Rydberg blockade on a 27-site patch of the maple-leaf lattice, at detuning Δ = 2

27 atoms sit on a triangular grid of spacing 1 (dots are empty):
 .   .   1   2   .   .   .
   .   3   4   .   .   .
 .   .   5   6   7   8   .
   9  10  11  12  13   .
14  15  16   .  17  18  19
   .  20  21  22  23  24
 .   .  25  26  27   .   .
A radius of 1.9 blockades 95 pairs. No such pair may be doubly excited. In units of half the Rabi frequency, H = −Σ σˣᵢ − Δk on the allowed configurations, where k counts excited atoms and Δ = 2. Bound the lowest energy E₀.

Bounds, including those on Hψ/ψ, ⟨k⟩ and the cliques' levels, are rounded outwards (lower ones down, upper ones up). Widths come from the printed bounds.

Keeping the blockade only inside the cliques {1,2,3,4}, {5,6,11}, {7,8,12,13}, {9,10,14,15}, {16,20,21,25}, {17,18,23,24}, {19}, {22,26,27} enlarges the space, which can only lower the energy. Each clique is then a superatom whose drive grows as √size, with lowest level −(2 + √(4 + 4×4))/2 > −3.237, −(2 + √(4 + 4×3))/2 = −3 and −(2 + √(4 + 4×1))/2 > −2.415, so E₀ ≥ −5×3.237 − 2×3 − 2.415 = −24.6.

Off-diagonal elements are ≤ 0, so E₀ ≥ min Hψ/ψ for any ψ > 0 (Barta). The N(k) configurations with k excitations leave at most F(k) atoms free to be excited. Take ψ = 0.91ᵏ. Then Hψ/ψ (last column) is lowest for an excited set that leaves the most free:
k | N | such a set | its free atoms | F | −k/0.91 − 2k − 0.91F ≥
0 | 1 | {} | {1…27} | 27 | −24.57
1 | 27 | {1} | {6…27} | 22 | −23.12
2 | 256 | {8,19} | {1…6,9,10,11,14,15,16,17,20,21,22,25,26,27} | 19 | −23.49
3 | 1072 | {1,6,8} | {9,14,15,16,17,19…27} | 14 | −22.04
4 | 2059 | {1,6,8,19} | {9,14,15,16,17,20,21,22,25,26,27} | 11 | −22.41
5 | 1716 | {1,6,8,9,19} | {17,20,21,22,25,26,27} | 7 | −21.87
6 | 520 | {8,14,16,17,19,26} | {1,2,3,4,6} | 5 | −23.15
7 | 53 | {1,6,8,14,16,17,19} | {26} | 1 | −22.61
8 | 1 | {1,6,8,14,16,17,19,26} | {} | 0 | −24.8
So this ψ gives E₀ ≥ −24.80. From above, ψ = 1.3ᵏ weights the rows by N×1.69ᵏ ≈ 1, 45.6, 731, 5174, 16,796, 23,657, 12,115, 2087, 66.5. The unrounded weights give ⟨k⟩ ≥ 4.785, so E₀ ≤ −(2 + 2/1.3)⟨k⟩ ≤ −16.93.

Now let ψ be any function of k. Barta gives E₀ ≥ −22.58 if every ratio r(k) = ψ(k+1)/ψ(k) has F(k)r(k) ≤ 22.58 − 2k − k/r(k−1). Rounding each down:
  r(0) = 22.58/27 → 0.836
  r(1) = (22.58 − 2 − 1/0.836)/22 → 0.881
  r(2) = (22.58 − 4 − 2/0.881)/19 → 0.858
  r(3) = (22.58 − 6 − 3/0.858)/14 → 0.934
  r(4) = (22.58 − 8 − 4/0.934)/11 → 0.936
  r(5) = (22.58 − 10 − 5/0.936)/7 → 1.034
  r(6) = (22.58 − 12 − 6/1.034)/5 → 0.955
  r(7) = (22.58 − 14 − 7/0.955)/1 → 1.25
and finally 22.58 − 16 − 8/1.25 ≈ 0.18 ≥ 0. This is a tridiagonal eigenproblem with squared off-diagonals (k+1)F(k) = 27, 44, 57, 56, 55, 42, 35, 8. Rayleigh's upper bound replaces F(k) by its mean (k+1)N(k+1)/N(k), giving 27, 2²×256/27 ≈ 37.9, 3²×1072/256 ≈ 37.7, 4²×2059/1072 ≈ 30.7, 5²×1716/2059 ≈ 20.8, 6²×520/1716 ≈ 10.9, 7²×53/520 ≈ 4.99, 8²×1/53 ≈ 1.21.

Barta's and Rayleigh's bounds, each optimized separately, with parameters counted after symmetry and widths relative to the 3.4021 that driving provably gains below −16:
  ψ(k), from the two tridiagonal eigenvalues (8 parameters): [−22.5717, −17.3063], 155%
  a factor per excited atom (27 parameters, 0.2 s): [−22.7227, −19.3893], 98.0%
  × a function of k (34 parameters, 0.2 s): [−21.1960, −19.3913], 53%
  × a factor per free atom (61 parameters, 2 s): [−19.6681, −19.4010], 7.9%
  eigenvector (all 5705 configurations): [−19.4022, −19.4021]

Elsewhere ψ(k) gives [−5.50, −4.99] at Δ = −4, [−13.39, −10.44] at Δ = 0 and [−160.41, −160.06] at Δ = 20. For large Δ the ends approach −8Δ − 8/Δ and −8Δ − 1.21/Δ.